Gap of the spin-5/2 XXZ ferromagnet with kinks

An infinite spin-5/2 chain has H = Σhᵢ, with h = 25/4 − SᶻSᶻ′ − (12/13)(SˣSˣ′ + SʸSʸ′) + (25/26)(Sᶻ − Sᶻ′), where the prime marks the right site. Bound Δ, the infimum of the positive spectrum above the two polarized states and the kinks from down on the left to up on the right.

All bounds are rounded outwards (lower ones down, upper ones up). The percentage width comes from the printed bounds, as does the percentage after “more than”, which is rounded up.

Count Sᶻ + 5/2 particles on each site. A diagonal similarity turns −H into a Markov generator. A particle hops from a site with a to a neighbour with b at rate u(a)v(b) times 9/13 to the right and 4/13 to the left, where u(1…5) = 1, 2, 3, 4, 5 and v(0…4) = 5, 4, 3, 2, 1. By occupations, minus the generator has these nonzero blocks on one bond:
01 10 (and 1 more with this spectrum): [[20,−20], [−45,45]]/13, eigenvalues 0, 5
02 11 20 (and 1 more with this spectrum): [[40,−40,0], [−36,52,−16], [0,−90,90]]/13, characteristic polynomial x(169x² − 2366x + 7480), eigenvalues 0, (91 − 3√89)/13, (91 + 3√89)/13
03 12 21 30 (and 1 more with this spectrum): [[60,−60,0,0], [−27,59,−32,0], [0,−72,84,−12], [0,0,−135,135]]/13, characteristic polynomial x(169x³ − 4394x² + 35397x − 86760), eigenvalues 0, 4.68, 8.66, 12.7
04 13 22 31 40 (and 1 more with this spectrum): [[80,−80,0,0,0], [−18,66,−48,0,0], [0,−54,78,−24,0], [0,0,−108,116,−8], [0,0,0,−180,180]]/13, eigenvalues 0, 4.59, 8.23, 11.6, 15.6
05 14 23 32 41 50: [[100,−100,0,0,0,0], [−9,73,−64,0,0,0], [0,−36,72,−36,0,0], [0,0,−81,97,−16,0], [0,0,0,−144,148,−4], [0,0,0,0,−225,225]]/13, eigenvalues 0, 4.56, 7.97, 10.4, 13.7, …
The largest eigenvalue of any block is at most 183/10. The slowest blocks on two bonds are
001 010 100 (and 1 more with this spectrum): [[20,−20,0], [−45,65,−20], [0,−45,45]]/13, eigenvalues 0, 35/13, 95/13
002 011 020 101 110 200 (and 1 more with this spectrum): [[40,−40,0,0,0,0], [−36,72,−16,−20,0,0], [0,−90,130,0,−40,0], [0,−45,0,65,−20,0], [0,0,−36,−45,97,−16], [0,0,0,0,−90,90]]/13, eigenvalues 0, 2.64, 5.32, 7.14, 9.24, …
3 particles (and 1 more with this spectrum): eigenvalues 0, 2.60, 5.20, 6.98, 7.77, …
4 particles (and 1 more with this spectrum): eigenvalues 0, 2.56, 5.11, 6.84, 7.53, …
5 particles (and 1 more with this spectrum): eigenvalues 0, 2.54, 5.06, 6.73, 7.42, …
6 particles (and 1 more with this spectrum): eigenvalues 0, 2.52, 5.05, 6.65, 7.53, …
7 particles (and 1 more with this spectrum): eigenvalues 0, 2.52, 5.05, 6.61, 7.63, …

Upper bounds. A lone particle or hole has the band w(1 − (12/13)cos k), with w = 5, so Δ ≤ 5/13. A kink's sector has exactly one zero mode, so by min–max the second level of any truncation is at least Δ. The configurations …00255…, …001155…, …003455…, …0010155…, …002055…, …0012455…, …004355…, …0035455… give [[100,−40,−60,0,0,0,0,0], [−36,152,0,−20,−16,−80,0,0], [−27,0,139,0,0,−60,−32,−20], [0,−45,0,165,0,0,0,0], [0,−90,0,0,230,0,0,0], [0,−18,−27,0,0,165,0,0], [0,0,−72,0,0,0,204,0], [0,0,−45,0,0,0,0,165]]/13, whose lowest level is about 3.43 and whose second is at most 8.51. A droplet, a few particles in the empty chain or holes in the full one, has no zero mode, so its first level counts. It is taken up to translation, at k = 0. Keeping more and more configurations, and leaving out sectors that repeat a last bound:
sector of | configurations kept | Δ ≤ | seconds, including any abandoned larger truncations
…0055… | 5, 23, 240 | 8.50, 6.35, 3.26 | 0.7
…00155… | 7, 30, 294 | 8.50, 5.99, 3.08 | 0.7
…00255… | 8, 34, 325 | 8.51, 5.86, 2.99 | 0.7
…00200… | 3, 5, 9, 15, 31 | 2.05, 1.21, 0.896, 0.810, 0.776 | 0.02
…00300… | 6, 15, 45, 120, 496 | 3.86, 2.10, 1.42, 1.24, 1.17 | 0.6
…00400… | 7, 22, 95, 372 | 8.46, 4.13, 2.27, 1.76 | 0.7
…00500… | 8, 30, 175 | 12.2, 6.06, 3.09 | 0.6
…005100… | 12, 51, 331 | 14.2, 7.46, 3.97 | 0.7

Lower bounds. Let εₘ be the least nonzero level of m consecutive terms with open ends. Terms more than 1 apart commute, so their products are ≥ 0, and ‖h‖ ≤ 18.3. Squaring the block and adding its translates, as Knabe did, then gives Δ ≥ (mεₘ − 18.3)/(m − 1), which no length below makes positive. More flexibly, a semidefinite program makes Σᵢⱼhᵢhⱼ/(m − |i − j|) − γΣhᵢ/m + Y⊗1 − 1⊗Y ≥ 0 on the block, where Y acts on the excited states of m − 1 terms, within each class of strings that they connect. Over all translates Y cancels and only distant products are missing, so H² ≥ γH and Δ ≥ γ.
m | largest matrix | εₘ ≥ | particles in it | unknowns in Y | γ | seconds
2 | 27 | 2.515 | 7 | 55 | 0.38400 | 0.2
3 | 146 | 1.637 | 10 | 2058 | 0.38402 | 6

What mattered at m = 2. Each version of that inequality is limited by a worst block state (uncertified), whose products at distance 0, 1, … add up to about the best γ, in units of its energy.
version | % of its energy in the leading parts of h, by particles n on the bond | products by distance | γ
Y = 0 | n = 3: 18, n = 7: 18, n = 2: 14, n = 8: 14, the rest: 36 | 4.769, −4.397 | 0.372
full | n = 1: 45, n = 9: 45, n = 2: 2, n = 8: 2, the rest: 6 | 4.976, −4.592 | 0.38400

So 0.38402 ≤ Δ ≤ 5/13, a width of 0.15% of the upper bound. No kink or droplet has a positive level more than 0.16% below the lower of the lone particle's and hole's bands.